A Delsarte–Yudin test of an eigenspace embedding of the block graph of a Steiner system S(2, 3, 19) with all antipodes as a ground state of 1/r on S¹⁷

N = 114 classical particles lie on the unit sphere in ℝ¹⁸, and r is the chord between two. The energy E sums 1/r over all 6441 pairs, and E₀ is its minimum. The candidate is the vertices of the block graph of a Steiner system S(2, 3, 19), which is distance-regular with intersection array {24, 12; 1, 9}, projected on the eigenspace 5 of its adjacency matrix and normalized, together with their negatives.

Bounds are rounded outwards (lower ones down, upper ones up). Unlike other decimals, differences from a bound (also as percentages) use its printed value, and shares of the slack are rounded so that they add up.

A vertex has 24, 32 others at graph distances 1, 2. The eigenvalue equation for the inner products t_i at distance i reads 24t₁ = 5, 1 + 11t₁ + 12t₂ = 5t₁, so they are 5/24, −3/16. Their squares sum to 19/6 over all vertices, which confirms the dimension 57/(19/6) = 18. The negatives repeat each count with the opposite sign.

With t = x·y = 1 − r²/2, a pair has f(t) = 1/(2 − 2t)^(1/2). The zonal polynomials of S¹⁷ are P₁ = t, P₂ = (18t² − 1)/17, P₃ = (20t³ − 3t)/17, P₄ = (440t⁴ − 120t² + 3)/323, … Decimals are calculated from unrounded values, and then rounded.
t | partners n | f | P₂ | P₃ | P₄
−1 | 1 | 0.5 | 1 | −1 | 1
−5/24 | 24 | 0.6432675 | −7/544 | 1535/58752 | −3011/705024
−3/16 | 32 | 0.6488857 | −47/2176 | 441/17408 | −291/139264
3/16 | 32 | 0.7844645 | −47/2176 | −441/17408 | −291/139264
5/24 | 24 | 0.7947194 | −7/544 | −1535/58752 | −3011/705024
So E/N = ½ Σ n f = 40.43945. The candidate's structure factors S_k = 1 + Σ n P_k are S₁ = 0, S₂ = 0, S₃ = 0, S₄ = 97603/58752, so it's a 3-design. Any configuration's S_k are sums of squares, and for h = Σ c_k P_k,
2E/N = 114c₀ − h(1) + Σ n (f − h) + Σ_(k≥1) c_k S_k.
A bound needs h ≤ f and c₁, c₂, … ≥ 0.

In an ideal 3-design, the 113 partners would have Σt = −1, Σt² = 16/3, Σt³ = −1. Gauss quadrature puts them at the roots of 285t² + 51t − 13, that is at −0.321, 0.1421, with weights 36.83, 76.17. Let h touch f nearby. The divided differences of f at −1/3, −1/3, 1/7, 1/7 are
order 0: 0.6123724, 0.6123724, 0.7637626, 0.7637626
order 1: 0.2296397, 0.3179194, 0.4455282
order 2: 0.1853874, 0.2679785
order 3: 0.1734413
Newton's products expand as
t + 1/3 = 1/3 + P₁
(t + 1/3)² = 1/6 + (2/3) P₁ + (17/18) P₂
(t + 1/3)²(t − 1/7) = 5/378 + (209/1260) P₁ + (187/378) P₂ + (17/20) P₃
So h = 0.7221111 + 0.3820005 P₁ + 0.2608911 P₂ + 0.1474251 P₃. The slack f − h = (t + 1/3)²(t − 1/7)² f⁽⁴⁾(ξ)/24 is nonnegative, like every derivative of f. Hence E₀/N ≥ (114c₀ − h(1))/2 ≈ (114 × 0.7221111 − 1.512428)/2, and
40.4041 ≤ E₀/N ≤ 40.4395.

These bounds differ by 0.0354, which is 7.7% of the 0.459 saved over random positions. Of the slack, 65.7% comes from t = −1, 8.3% from t = −5/24, 13.6% from t = −3/16, 4.5% from t = 3/16 and 7.9% from t = 5/24. The candidate is not a ground state: numerical descent reaches a verified E/N ≤ 40.4145, which is below the candidate's E/N by 0.0250, or 71% of the gap. So 40.4041 ≤ E₀/N ≤ 40.4145.

Lower degrees give 39.77 (degree 1, contacts at −0.009) and 40.17 (degree 2, contacts at −1, 0.039).